Choosing moments to bound the energy of the cation of resorcinol in the Pariser–Parr–Pople model

The neutral parent is C₆H₆O₂, with the SMILES Oc1cccc(O)c1. Its eight heavy atoms, numbered in that order, have one π orbital each, and the eight bonds are 1–2–…–7, 2–8 and 6–8. The Hamiltonian is H = −t Σ hᵢⱼ + Σ εᵢnᵢ + U Σ nᵢ↑nᵢ↓ + Σ Vᵢⱼ(nᵢ − zᵢ)(nⱼ − zⱼ), where hᵢⱼ = Σσ (c†ᵢσ cⱼσ + h.c.) hops along a bond. Here t = 2.4 eV and U = 8 eV. The site energy εᵢ is −10 eV on oxygens 1 and 7, and 0 elsewhere. The core charge zᵢ is 2 on atoms 1 and 7, and 1 elsewhere. The geometry is idealized as flat, with bonds of 1.4 Å, regular rings and radial bonds from the rings. The last sum has each pair of atoms once. At r Å apart, Vᵢⱼ is the screened form U/(2√(1 + 0.6117r²)) rounded to 0.01 eV, which at the shortest distances gives 2.70 eV at 1.40 Å, 1.87 eV at 2.42 Å and 1.66 eV at 2.80 Å.

E₀ is the lowest energy of this finite lattice model with nine π electrons. Which of 10 families of constraints raise a lower bound on it most cheaply?

Bounds are rounded outwards (lower ones down, upper ones up). Unless stated otherwise, gaps and percentages come from the printed numbers.

The Hückel levels are −10.643, −10.574, −4.496, −2.271, −2.064, 2.475, 2.639 and 4.935 eV, so nine free electrons leave an open shell, with one in the orbital at −2.064 eV, at a total of −58.03 eV. With the interaction, the best determinant found gives E₀ ≤ −38.007 eV, and a Lanczos vector of spin 1/2 over 3920 determinants gives E₀ ≤ −38.943 eV. Their difference, 0.936 eV, serves as the correlation energy.

A ground state chosen with total Sᶻ = ½ makes the matrix ⟨A†B⟩ positive semidefinite for A, B in any list of operators, and has ⟨A†(Σnᵢ − 9)⟩ = ⟨A†(Sᶻ − ½)⟩ = 0, so the least ⟨H⟩ under these conditions is a lower bound. The first list has 1, cᵢσ, nᵢ, nᵢ↑nᵢ↓, cᵢ↑cᵢ↓, the spins Sᵢ and their adjoints. Averaging over the symmetry (1↔7, 2↔6, 3↔5) leaves 214 unknown moments, and the bound is −44.786 eV. No state has the optimal moments found. They make atom 8 empty, single and double with probabilities p₀ = 0.0002, p₁ = 0.9998 and p₂ = 0.0000, for which Cauchy–Schwarz limits √(⟨h₂₈⟩² + ⟨h₆₈⟩²) to √(8p₁)(√p₀ + √p₂) = 0.04, yet they have √(1.196² + 1.196²) = 1.69.

At atom 2 the equations of motion are
  [c₂↑, H] = −2.4c₁↑ − 2.4c₃↑ − 2.4c₈↑ + 8n₂↓c₂↑ + φc₂↑,
  [n₂↓c₂↑, H] = 8n₂↓c₂↑ + φn₂↓c₂↑ − 2.4(n₂↓c₁↑ − S⁻₂c₁↓ + c†₁↓c₂↑c₂↓) − 2.4(n₂↓c₃↑ − S⁻₂c₃↓ + c†₃↓c₂↑c₂↓) − 2.4(n₂↓c₈↑ − S⁻₂c₈↓ + c†₈↓c₂↑c₂↓),
where φ = 2.7(n₁ − 2) + 2.7(n₃ − 1) + 2.7(n₈ − 1) + 1.87(n₄ − 1) + … is the potential of the other atoms.
They suggest some of these 10 candidates, each taken together with adjoints, spin-rotated images and i ↔ j:
- Hubbard operators: nᵢ↓cᵢ↑ on the 8 atoms
- bond hops: c†ᵢσ cⱼσ′ on the 8 bonds
- spin-dressed electrons: Sᶻᵢcⱼ↑ + S⁻ᵢcⱼ↓ on the 8 bonds
- charge-dressed electrons: nᵢcⱼ↑ on the 8 bonds
- pair-dressed holes: c†ⱼ↓cᵢ↑cᵢ↓ on the 8 bonds
- electron triples: cᵢ↑cᵢ↓cⱼ↑ on the 8 bonds
- spin twists: Sᵢ×Sⱼ on the 8 bonds
- distant spin dressings: Sᶻᵢcₖ↑ + S⁻ᵢcₖ↓ on the 10 pairs i, k two bonds apart
- distant hops: c†ᵢσ cₖσ′ on the 10 pairs i, k two bonds apart
- two-site density matrices: ρ ⪰ 0 on the 8 bonds

Each round tries every candidate left. The table gives the share of the remaining gap that it closes, and in brackets the moments that it adds. Of those that close at least 2% and a third of the round's largest share, the best per added moment is kept. A row ends when its family is kept. We stop after six rounds. Figures for sets whose bounds aren't printed use unrounded values.

candidate | round 1 | round 2 | round 3 | round 4 | round 5 | round 6
Hubbard operators | 70% (90) | 63% (66)
bond hops | 75% (366) | 65% (350) | 30% (350) | 11% (318) | 15% (272)
spin-dressed electrons | <0.1% (246) | 28% (222) | 34% (318) | 37% (480)
charge-dressed electrons | 39% (232) | 16% (208) | 36% (304)
pair-dressed holes | 35% (214) | 18% (198) | 9% (294) | 22% (444) | 23% (598) | 20% (588)
electron triples | 2% (168) | 5% (152) | 0% (152) | 1% (128) | <0.1% (128) | 0% (128)
spin twists | 0% (62) | 9% (62) | 0.1% (62) | 0% (62) | <0.1% (56) | 2% (138)
distant spin dressings | 0% (338) | 8% (338) | 12% (414) | 16% (665) | 27% (879) | 29% (829)
distant hops | 4% (475) | 6% (475) | 3% (455) | 0.3% (411) | 1% (375) | 34% (590)
two-site density matrices | 32% (24)

round | added | moments | largest block | seconds for the kept set | E₀ ≥ | gap/correlation energy
1 | two-site density matrices | 238 | 14 | 0.2 | −42.926 | 426%
2 | Hubbard operators | 304 | 14 | 0.2 | −40.436 | 160%
3 | charge-dressed electrons | 608 | 18 | 0.5 | −39.894 | 102%
4 | spin-dressed electrons | 1088 | 26 | 2.2 | −39.543 | 64%
5 | bond hops | 1360 | 30 | 3.2 | −39.451 | 54%
6 | distant hops | 1950 | 50 | 8.0 | −39.279 | 36%

The spin-dressed electrons work together with the two-site density matrices: they raise the bound by under 0.001 eV in round 1, but by 1.120 eV in round 2. Once the Hubbard operators are in, the gain from bond hops falls from 2.576 eV to 0.451 eV. Leaving one family out of the final set multiplies its gap by 1.02 (two-site density matrices), 1.52 (Hubbard operators), 1.22 (charge-dressed electrons), 1.64 (spin-dressed electrons), 1.77 (bond hops) and 1.51 (distant hops).

Here are some uncertified moments of the optima found, beside the symmetry-averaged trial state's. Some spin correlations are left out.

moment | round 1 | round 2 | round 6 | trial state
⟨n₁⟩ | 1.713 | 1.813 | 1.819 | 1.819
⟨n₂⟩ | 0.877 | 0.862 | 0.846 | 0.822
⟨n₃⟩ | 0.939 | 0.904 | 0.885 | 0.863
⟨n₄⟩ | 0.995 | 0.913 | 0.928 | 0.958
⟨n₈⟩ | 0.947 | 0.930 | 0.971 | 1.035
⟨n₁↑n₁↓⟩ | 0.718 | 0.814 | 0.822 | 0.822
⟨n₂↑n₂↓⟩ | 0.045 | 0.104 | 0.113 | 0.117
⟨n₃↑n₃↓⟩ | 0.046 | 0.096 | 0.097 | 0.096
⟨n₄↑n₄↓⟩ | 0.077 | 0.104 | 0.124 | 0.154
⟨n₈↑n₈↓⟩ | 0.041 | 0.103 | 0.145 | 0.199
⟨h₁₂⟩ | 0.893 | 0.848 | 0.827 | 0.847
⟨h₂₃⟩ | 1.154 | 1.002 | 0.913 | 0.791
⟨h₂₈⟩ | 1.124 | 1.085 | 1.124 | 1.225
⟨h₃₄⟩ | 1.262 | 1.185 | 1.187 | 1.245
⟨S₁·S₂⟩ | – | – | −0.065 | −0.073
⟨S₂·S₃⟩ | – | – | −0.129 | −0.065
⟨S₂·S₈⟩ | – | – | −0.203 | −0.218
⟨S₃·S₄⟩ | – | – | −0.257 | −0.258

The mean occupations per one-electron orbital, each rounded on its own, are:

level | round 1 | round 2 | round 6 | trial state
−10.643 | 1.914 | 1.972 | 1.978 | 1.987
−10.574 | 1.842 | 1.933 | 1.928 | 1.924
−4.496 | 1.981 | 1.966 | 1.942 | 1.940
−2.271 | 1.686 | 1.577 | 1.700 | 1.917
−2.064 | 1.515 | 1.349 | 1.218 | 1.036
2.475 | 0.025 | 0.093 | 0.101 | 0.083
2.639 | 0.030 | 0.079 | 0.086 | 0.064
4.935 | 0.007 | 0.032 | 0.047 | 0.049

With the multipliers checked in interval arithmetic, the families kept give −39.279 ≤ E₀ ≤ −38.943 eV.